Gap between bands 1 and 2 in the continuum model of graphene twisted by 2°, with a 20 meV bias

Write wave vectors in the basis of two unit moiré reciprocal vectors, the second 60° anticlockwise of the first, so that G has integer entries and K = (1/3, 1/3). In one valley and in meV, layer 1 has 600 σ·p + 10 with p = k + G + K, and layer 2 has 600 σ·p − 10 with p = k + G − K. Tunnelling from 2 to 1 is T = Σ (70 + 120 σ·n) exp(iq·r), over q = (−1/3, −1/3), (2/3, −1/3), (−1/3, 2/3), where n is q's direction turned anticlockwise by 90°. Number the bands in order as …, −1, 1, …, continuing from the bare cones. Bound Δ = min E₂(k) − max E₁(k).

Bounds, including those on ‖W‖ and |k| below, are rounded outwards (lower ones down, upper ones up). Percentages and bounds on Δ come from the printed numbers.

T is 70 times one sum of three phases on its diagonal, and 120 times two others off it, and the three sums' squared sizes add up to 9. So W, which is all of H but the kinetic term, has ‖W‖ ≤ 3√(70² + 120²) + 10 ≤ 427.

H has no lowest level, so a truncated matrix A gives no bound by itself. In the window |E| < 340, and for |k| ≤ 0.578, an omitted wave keeps a margin d = 600(|G ± K| − 0.578) − 427 − 340. If every d is positive, the omitted block of H − E has an inverse between ±1/d, even while W is being switched on. So by the Schur complement, with N states kept, bands 1 and 2 lie between levels N/2 + 1 and N/2 + 2 of A − R and the same levels of A + R, where R = Σ W|p⟩⟨p|W/d over the omitted states. A bound counts only if it falls inside the window. Where a coarse search puts the edges:

states | least d | E₁ at Γ, in A | certified | E₂ at (1/6, −1/6), in A | certified
24 | 600(√(7/3) − 0.578) − 767 ≈ −197 | 121.27 | no bound | 178.48 | no bound
48 | 600(√(13/3) − 0.578) − 767 ≈ 135 | 120.80 | [119.9, 121.6] | 177.89 | [176.9, 178.6]
108 | 600(√(25/3) − 0.578) − 767 ≈ 618 | 120.797 | [120.796, 120.797] | 177.874 | [177.873, 177.874]

In A, E₁ is too high with 24 states, and E₂ is too high with 24 or 48 states. Threefold rotations leave 1/3 of the zone, a polygon with corners Γ = (0, 0), M′ = (1/2, −1/2), M = (0, 1/2), K′ = (2/3, −1/3) and K = (1/3, 1/3).

k | bare cones | E₁ | E₂
Γ | 346, 346 | [120.7, 120.8] | [193.6, 193.7]
M′ | 173, 173 | [50.6, 50.7] | [239.8, 239.9]
K | 0, 346 | [−3.5, −3.4] | [290.4, 290.5]
K′ | 0, 346 | [3.4, 3.5] | [278.9, 279.0]

A is affine in k. On a triangle, the top Ritz value of A + R in the centre's states up to band 1 is convex, and so greatest at a corner. Six triangles give E₁ ≤ 157.7:

corners | top Ritz value there
Γ, M, (1/6, 1/6) | 154.3, 79.5, 71.7
Γ, (1/3, −1/6), K | 157.7, 88.8, 64.1
Γ, M′, (1/3, −1/6) | 153.4, 79.7, 77.0
(1/6, 1/6), M, K | 72.8, 74.5, 8.7
(1/3, −1/6), M′, K′ | 77.2, 76.8, 16.5
(1/3, −1/6), K′, K | 75.4, 52.4, 92.0

For E₂, add to A − R a large multiple of the projector on the centre's states up to band 1. By its rank, the least eigenvalue is still at most the level that bounds E₂. That is concave, and so least at a corner. Six triangles give E₂ ≥ 141.4:

corners | least eigenvalue there
Γ, M, (1/6, 1/6) | 142.8, 185.4, 207.5
Γ, (1/3, −1/6), K | 141.4, 193.8, 230.3
Γ, M′, (1/3, −1/6) | 143.8, 184.4, 200.1
(1/6, 1/6), M, K | 200.8, 211.5, 283.5
(1/3, −1/6), M′, K′ | 194.4, 209.2, 271.7
(1/3, −1/6), K′, K | 204.0, 239.2, 205.6

Conversely, E₁ ≥ 120.796 at Γ and E₂ ≤ 177.821 at about (0.177, −0.167), found by the bisection below, so Δ ≤ 57.025. The slack is the distance to that, as a share of its size. Now bisect the worst cell repeatedly, each half keeping its parent's bound if that is better.

triangles | max E₁ ≤ | min E₂ ≥ | Δ ≥ | slack | time
6 + 6 | 157.7 | 141.4 | −16.3 | 129% | 0.2 s
24 + 24 | 123.0 | 174.1 | 51.1 | 10% | 0.98 s
100 + 100 | 120.797 | 177.760 | 56.963 | 0.11% | 4.4 s

So 56.963 ≤ Δ ≤ 57.025 meV. Discarding the cells whose bounds rule them out puts the maximum within 0.00057 of Γ and the minimum within 0.049 of (0.177, −0.167), up to symmetry, so the gap is indirect.